Finite-size gap criteria for a 6-state chain with a matrix-product ground state

On an infinite chain with the states |0⟩, |1⟩, |2⟩, |3⟩, |4⟩, |5⟩, Ω has amplitudes ⋯A(s₁)A(s₂)⋯, where
A(0) = [[0,1,0], [0,0,3], [0,0,0]]
A(1) = [[0,0,0], [1,0,0], [0,1,0]]
A(2) = [[0,0,2], [0,0,0], [0,0,0]]
A(3) = [[0,1,0], [0,0,2], [0,0,0]]
A(4) = [[1,0,0], [0,1,0], [0,0,1]]
A(5) = [[0,0,0], [0,0,0], [1,0,0]]
In H = Σhᵢ, each h projects 2 adjacent sites on the kernel of their density matrix in Ω. Bound the bulk gap Δ.

All bounds are rounded outwards (lower ones down, upper ones up). The percentage width comes from the printed bounds, as does the percentage after “at least”, which is rounded down.

The entries of A(s₁)A(s₂) give the 2-site states that occur in Ω:
(1,1): |01⟩ + 2|25⟩ + |31⟩ + |44⟩
(1,2): |04⟩ + 2|21⟩ + |34⟩ + |40⟩ + |43⟩
(1,3): 3|00⟩ + 2|03⟩ + 2|24⟩ + 3|30⟩ + 2|33⟩ + 2|42⟩
(2,1): 3|05⟩ + |14⟩ + 2|35⟩ + |41⟩
(2,2): 3|01⟩ + |10⟩ + |13⟩ + 2|31⟩ + |44⟩
(2,3): 3|04⟩ + 2|12⟩ + 2|34⟩ + 3|40⟩ + 2|43⟩
(3,1): |11⟩ + |45⟩ + |54⟩
(3,2): |14⟩ + |41⟩ + |50⟩ + |53⟩
(3,3): 3|10⟩ + 2|13⟩ + |44⟩ + 2|52⟩
They span 9 of 36 dimensions. Products of length 2 span all 3×3 matrices and 3 sites have exactly 9 zero-energy states. So on any longer stretch those differ only by their end indices, and Ω is the infinite chain's only one. The range of h is the orthogonal complement, spanned by these vectors:
|02⟩; |15⟩; |20⟩; |22⟩; |23⟩; |32⟩; |51⟩; |55⟩
|00⟩ − |30⟩; |03⟩ − |24⟩; |24⟩ − |33⟩; |24⟩ − |42⟩; |00⟩ − |03⟩ + |30⟩ − |33⟩ − |42⟩
|01⟩ − |13⟩ − |31⟩ + |52⟩; |10⟩ − |31⟩ + |44⟩ − 2|52⟩; |01⟩ − |10⟩ + |13⟩ − 2|31⟩ + |44⟩; |01⟩ + |13⟩ + |25⟩ − |31⟩ − 2|44⟩
|04⟩ − |40⟩; |34⟩ − |43⟩; |04⟩ − |12⟩ − |34⟩ + |40⟩ − |43⟩; 2|12⟩ + |21⟩ − |34⟩ − |43⟩
|14⟩ − |41⟩; |50⟩ − |53⟩; |05⟩ − |14⟩ − |35⟩ + |50⟩; |14⟩ − |35⟩ + |41⟩ − |50⟩ − |53⟩
|11⟩ − |45⟩; |11⟩ − |54⟩

H² is H plus anticommutators, and only those of overlapping terms can be negative. Projectors obey {h₁,h₂} ≥ −c(h₁ + h₂), where c² is the largest eigenvalue x < 1 of h₁h₂. Its distinct blocks with such an x above 0:
On the 23 states connected to |000⟩ h₁ and h₂ have ranks 19 and 19; x = 0.678
On the 36 states connected to |001⟩ h₁ and h₂ have ranks 25 and 25; x = 0.687
On the 11 states connected to |002⟩ h₁ and h₂ have ranks 10 and 10; (289x − 4)(x − 1)⁹ = 0; x = 4/289
On the 30 states connected to |004⟩ h₁ and h₂ have ranks 22 and 22; x = 0.710
On the 34 states connected to |005⟩ h₁ and h₂ have ranks 23 and 23; x = 0.589
On the 27 states connected to |011⟩ h₁ and h₂ have ranks 18 and 18; x = 0.692
On the 21 states connected to |015⟩ h₁ and h₂ have ranks 15 and 15; x = 0.645
On the 13 states connected to |055⟩ h₁ and h₂ have ranks 10 and 10; (x − 1)⁷(28224x³ − 21676x² + 2890x − 25) = 0; x = 0.600
On the 5 states connected to |115⟩ h₁ and h₂ have ranks 4 and 4; (9x − 1)(x − 1)³ = 0; x = 1/9
So c ≤ 0.843: H² ≥ (1 − 2c)H has coefficient −0.686 and fails.

Finite-size criteria. Let εₘ be the least nonzero level of m consecutive terms. Here ε₃ ≥ 0.1292, so for weights wⱼ the translates of (Σwⱼhⱼ)² sum to at least ε₃(Σwⱼ)²H/3, by Cauchy–Schwarz. That sum counts the products of terms n apart with weight qₙ = Σwⱼwⱼ₊ₙ. Compared with q₁H², it lacks only products of commuting terms, which are ≥ 0, and h² = h bounds its excess.
Knabe's flat weights: w = (1, 1, 1), q = (3, 2, 1), so 2H² + H ≥ (3²/3)·0.1292H, which is empty unless ε₃ > 1/3.
Gosset and Mozgunov's j(m + 1 − j): w = (3, 4, 3), q = (34, 24, 9), so 24H² + 10H ≥ (10²/3)·0.1292H, which is empty unless ε₃ > 3/10.

The transfer map E(X) = ΣA(s)XA(s)ᵀ is [[1,2,4], [1,1,13], [1,1,1]] on X₁₁,X₂₂,X₃₃, [[1,5], [1,1]] on X₁₂,X₂₃ (likewise transposed) and 1 on X₁₃ (likewise transposed). From (x + 2)(x + 1)(x − 1)²(x − 6)(x² − 2x − 4)² = 0 its top eigenvalue is λ = 6, with left eigenvector L = diag(6, 7, 23) and right R = diag(2, 3, 1). The next in modulus is 3.24, so the correlation length is 1.62.

One site has density matrix [[81,0,0,60,0,0], [0,83,0,0,0,0], [0,0,24,0,0,0], [60,0,0,46,0,0], [0,0,0,0,56,0], [0,0,0,0,0,46]]/336. A single mode Σₓe^(ikx)(Oₓ − ⟨O⟩)Ω is orthogonal to Ω, so Δ is at most its energy f/S, where f and S are the Fourier sums over all x of ⟨O₀†HOₓ⟩ and of the connected Cₓ = ⟨O₀†Oₓ⟩. Cₓ and S come from unrounded values. The 9 best distinct bounds from the |s⟩⟨t|, with k the best multiple of π/2 or π/3 for each O:
O | ⟨O⟩ | C₀, C₁, C₂ | f | k | S | Δ ≤
|0⟩⟨2| | 0 | 1/14, 0, 1/168 | 0.07785 − (1/140) cos k | 0 | 13/140 | 0.762
|0⟩⟨4| | 0 | 1/6, 9/224, 13/672 | 0.1919 + 0.01236 cos k | 0 | 559/1680 | 0.614
|1⟩⟨1| | 83/336 | 0.186, −0.0382, 0.0262 | 0.1616 + 0.001435 cos k | π | 0.3491 | 0.459
|1⟩⟨4| | 0 | 1/6, 83/2016, 13/672 | 0.174 + 0.0400 cos k | 0 | 563/1680 | 0.639
|1⟩⟨5| | 0 | 23/168, 0, 115/6048 | 0.0978 − (115/9408) cos k | 0 | 23/112 | 0.417
|4⟩⟨1| | 0 | 83/336, 83/2016, 13/672 | 0.3217 + 0.008741 cos k | 0 | 349/840 | 0.796
|4⟩⟨3| | 0 | 23/168, 23/1008, 37/3024 | 0.1897 − 0.0003358 cos k | 0 | 33/140 | 0.804
|5⟩⟨1| | 0 | 83/336, 0, 115/6048 | 0.2083 − (7/864) cos k | 0 | 53/168 | 0.635
|5⟩⟨5| | 23/168 | 0.118, −0.0187, −0.00353 | 0.1058 − (23/1512) cos k | 2π/3 | 0.1465 | 0.775
Optimizing a plane wave of one tensor B that replaces the A's on 1, 2 sites (45, 270 parameters, 0.2 s) gives Δ ≤ 0.0917, 0.0785 at k = 0.

The lower bounds from each length follow, but no length makes a finite-size criterion positive. A semidefinite program also finds a γ for which H² − γH splits into positive m-term pieces and positive distant products, so Δ ≥ γ.
m | largest matrix | εₘ ≥ | unknowns in the program | γ | seconds
2 | 36 | 0.1571 | 56 | fails (≈ −0.41) | 0.1
3 | 184 | 0.1292 | 2525 | 0.0393 | 9

So 0.0393 ≤ Δ ≤ 0.0785, a width of 50% of the upper bound. The level ε₃ exceeds Δ by at least 64%.